Superlattice of three kinds of layer, with ε₁, ε₂, ε₃, ε₄, ε₅ and ε₆

An infinite stack has layers of kinds A, B and C. A bracket is 1 if the layers that end at i match it, forwards or backwards, and 0 otherwise, where a dot matches any layer. The energy is the sum over i of w = ε₁[C] + ε₂[AB] + ε₃[AC] + ε₄[BC] + ε₅[ABA] + ε₆[B.B]. Bound the least energy per layer, E₀, over all sequences, for (ε₁, ε₂, ε₃, ε₄, ε₅, ε₆) = (−3, −7, −1, 8, 2, 7), (4, −5, −1, −5, 4, −3) and (2, 2, −1, −2, 1, 2).

A sequence is a walk v → v′ on 9 states, the last two symbols, and w(x) is the cost of appending x. For any function u, u(v′) − u(v) telescopes, so E₀ ≥ min [w + u(v′) − u(v)] over all steps. Any cycle's mean cost is an upper bound, and the best u reaches the minimum mean cycle.

For (−3, −7, −1, 8, 2, 7), no step is cheaper than appending B to AA, so E₀ ≥ −7. Howard's policy iteration chooses one step p from each state, at first the cheapest. It keeps the best cycle, reroutes the states that miss it, and solves u(v) = w − (cycle mean) + u(v′) along p. The next round takes the steps of least w + u(v′). The table gives each round's p, after rerouting, and its u.

v | w(A) | w(B) | w(C) | p₁ | u₁ | p₂ | u₂ | p₃ | u₃
AA | 0 | −7 | −4 | B | −7 | B | 0 | B | −11/4
AB | −5 | 0 | 5 | A | −3 | A | 3 | A | 0
AC | −1 | 8 | −3 | C | 0 | A | 3 | A | 1/2
BA | 0 | 0 | −4 | C | −1 | A | 4 | C | 3/4
BB | −7 | 7 | 5 | A | −5 | A | 1 | A | −2
BC | −1 | 15 | −3 | C | 0 | A | 3 | A | 1/2
CA | 0 | −7 | −4 | B | −7 | B | 0 | B | −11/4
CB | −7 | 0 | 5 | A | −5 | A | 1 | A | −2
CC | −1 | 8 | −3 | C | 0 | A | 3 | A | 1/2

Gaps are relative to the full range of the energy per layer, from the minimum to the maximum mean cycle, 57/4.
Round 1: repeating (C) gives E₀ ≤ −3. A worst step, AC → CA, gives E₀ ≥ −1 − 7 = −8, a gap of 35%.
Round 2: repeating (BAA) gives E₀ ≤ −4. The worst step, BA → AC, gives E₀ ≥ −4 + 3 − 4 = −5, a gap of 7.0%.
Round 3: repeating (ACAB) gives E₀ ≤ −17/4. Take u = u₃. Then no excess Δ = w + u(v′) − u(v) + 17/4 is negative:

v | u | Δ(A) | Δ(B) | Δ(C)
AA | −11/4 | 17/4 | 0 | 7/2
AB | 0 | 0 | 9/4 | 39/4
AC | 1/2 | 0 | 39/4 | 5/4
BA | 3/4 | 3/4 | 7/2 | 0
BB | −2 | 0 | 45/4 | 47/4
BC | 1/2 | 0 | 67/4 | 5/4
CA | −11/4 | 17/4 | 0 | 7/2
CB | −2 | 0 | 17/4 | 47/4
CC | 1/2 | 0 | 39/4 | 5/4

Δ vanishes along AC → CA → AB → BA → AC, which repeats (ABAC), so E₀ = (ε₁ + 2ε₂ + 2ε₃ + ε₅)/4 = −17/4. No other cycle ties. A cheapest fault, …(ABAC) ABAABAC (ABAC)…, pays 3/4 on BA → AA. Now vary ε₂ alone. As E₀ is concave, certificates at the crossings and limits (not shown) prove the whole table.

a ground state | E₀ | range
(AB) | (9 + 2ε₂)/2 | ε₂ ≤ −23/2
(AAB) | (2 + 2ε₂)/3 | −23/2 ≤ ε₂ ≤ −17/2
(ABAC) | (2ε₂ − 3)/4 | −17/2 ≤ ε₂ ≤ −9/2
(C) | −3 | ε₂ ≥ −9/2

For (4, −5, −1, −5, 4, −3), no step is cheaper than appending B to BA, so E₀ ≥ −5 − 3 = −8.

v | w(A) | w(B) | w(C) | p₁ | u₁ | p₂ | u₂
AA | 0 | −5 | 3 | B | −1/2 | B | 1/2
AB | −1 | 0 | −1 | A | 0 | C | 0
AC | −1 | −5 | 4 | B | −9/2 | B | −3/2
BA | 0 | −8 | 3 | B | −7/2 | B | −5/2
BB | −5 | −3 | −1 | A | −4 | A | −2
BC | −1 | −8 | 4 | B | −15/2 | B | −9/2
CA | 0 | −5 | 3 | B | −1/2 | B | 1/2
CB | −5 | 0 | −1 | A | −4 | A | −2
CC | −1 | −5 | 4 | B | −9/2 | B | −3/2

Gaps are relative to the full range, 19/2.
Round 1: repeating (AB) gives E₀ ≤ −9/2. The worst step, AB → BC, gives E₀ ≥ −1 − 15/2 = −17/2, a gap of 42%.
Round 2: repeating (CBAB) gives E₀ ≤ −11/2. Take u = u₂. Then no excess Δ = w + u(v′) − u(v) + 11/2 is negative:

v | u | Δ(A) | Δ(B) | Δ(C)
AA | 1/2 | 11/2 | 0 | 13/2
AB | 0 | 2 | 7/2 | 0
AC | −3/2 | 13/2 | 0 | 19/2
BA | −5/2 | 17/2 | 0 | 19/2
BB | −2 | 0 | 5/2 | 2
BC | −9/2 | 19/2 | 0 | 25/2
CA | 1/2 | 11/2 | 0 | 13/2
CB | −2 | 0 | 11/2 | 2
CC | −3/2 | 13/2 | 0 | 19/2

Δ vanishes along CB → BA → AB → BC → CB, which repeats (ABCB), so E₀ = (ε₁ + 2ε₂ + 2ε₄ + 2ε₆)/4 = −11/2. No other cycle ties. A cheapest fault, …(ABCB) CB (ABCB)…, pays 2 on CB → BC. Now vary ε₂ alone.

a ground state | E₀ | range
(AB) | (1 + 2ε₂)/2 | ε₂ ≤ −7
(ABCB) | (ε₂ − 6)/2 | −7 ≤ ε₂ ≤ −3
(BC) | −9/2 | ε₂ ≥ −3

For (2, 2, −1, −2, 1, 2), no step is cheaper than appending B to AC, so E₀ ≥ −2.

v | w(A) | w(B) | w(C) | p₁ | u₁ | p₂ | u₂ | p₃ | u₃
AA | 0 | 2 | 1 | A | 0 | C | 7/5 | C | 3/2
AB | 3 | 0 | 0 | B | −1 | B | 8/5 | C | 3/2
AC | −1 | −2 | 2 | B | −3 | B | 0 | B | 0
BA | 0 | 4 | 1 | A | 0 | C | 7/5 | C | 3/2
BB | 2 | 2 | 0 | C | −1 | C | 6/5 | C | 3/2
BC | −1 | 0 | 2 | A | −1 | A | 4/5 | A | 1
CA | 0 | 2 | 1 | A | 0 | C | 7/5 | C | 3/2
CB | 2 | 0 | 0 | B | −1 | B | 8/5 | C | 3/2
CC | −1 | −2 | 2 | B | −3 | B | 0 | B | 0

Gaps are relative to the full range, 4.
Round 1: repeating (A) gives E₀ ≤ 0. A worst step, AA → AC, gives E₀ ≥ 1 − 3 = −2, a gap of 50%.
Round 2: repeating (BBCAC) gives E₀ ≤ −2/5. A worst step, AB → BC, gives E₀ ≥ 4/5 − 8/5 = −4/5, a gap of 10%.
Round 3: repeating (BCAC) gives E₀ ≤ −1/2. Take u = u₃. Then no excess Δ = w + u(v′) − u(v) + 1/2 is negative:

v | u | Δ(A) | Δ(B) | Δ(C)
AA | 3/2 | 1/2 | 5/2 | 0
AB | 3/2 | 7/2 | 1/2 | 0
AC | 0 | 1 | 0 | 5/2
BA | 3/2 | 1/2 | 9/2 | 0
BB | 3/2 | 5/2 | 5/2 | 0
BC | 1 | 0 | 1 | 3/2
CA | 3/2 | 1/2 | 5/2 | 0
CB | 3/2 | 5/2 | 1/2 | 0
CC | 0 | 1 | 0 | 5/2

Δ vanishes along BC → CA → AC → CB → BC, which repeats (ACBC), so E₀ = (ε₁ + ε₃ + ε₄)/2 = −1/2. No other cycle ties. A cheapest fault, …(ACBC) AACBC (ACBC)…, pays 1/2 on CA → AA. Now vary ε₂ alone.

a ground state | E₀ | range
(AB) | (3 + 2ε₂)/2 | ε₂ ≤ −7/2
(AAB) | (1 + 2ε₂)/3 | −7/2 ≤ ε₂ ≤ −2
(ABC) | (ε₂ − 1)/3 | −2 ≤ ε₂ ≤ −1/2
(ACBC) | −1/2 | ε₂ ≥ −1/2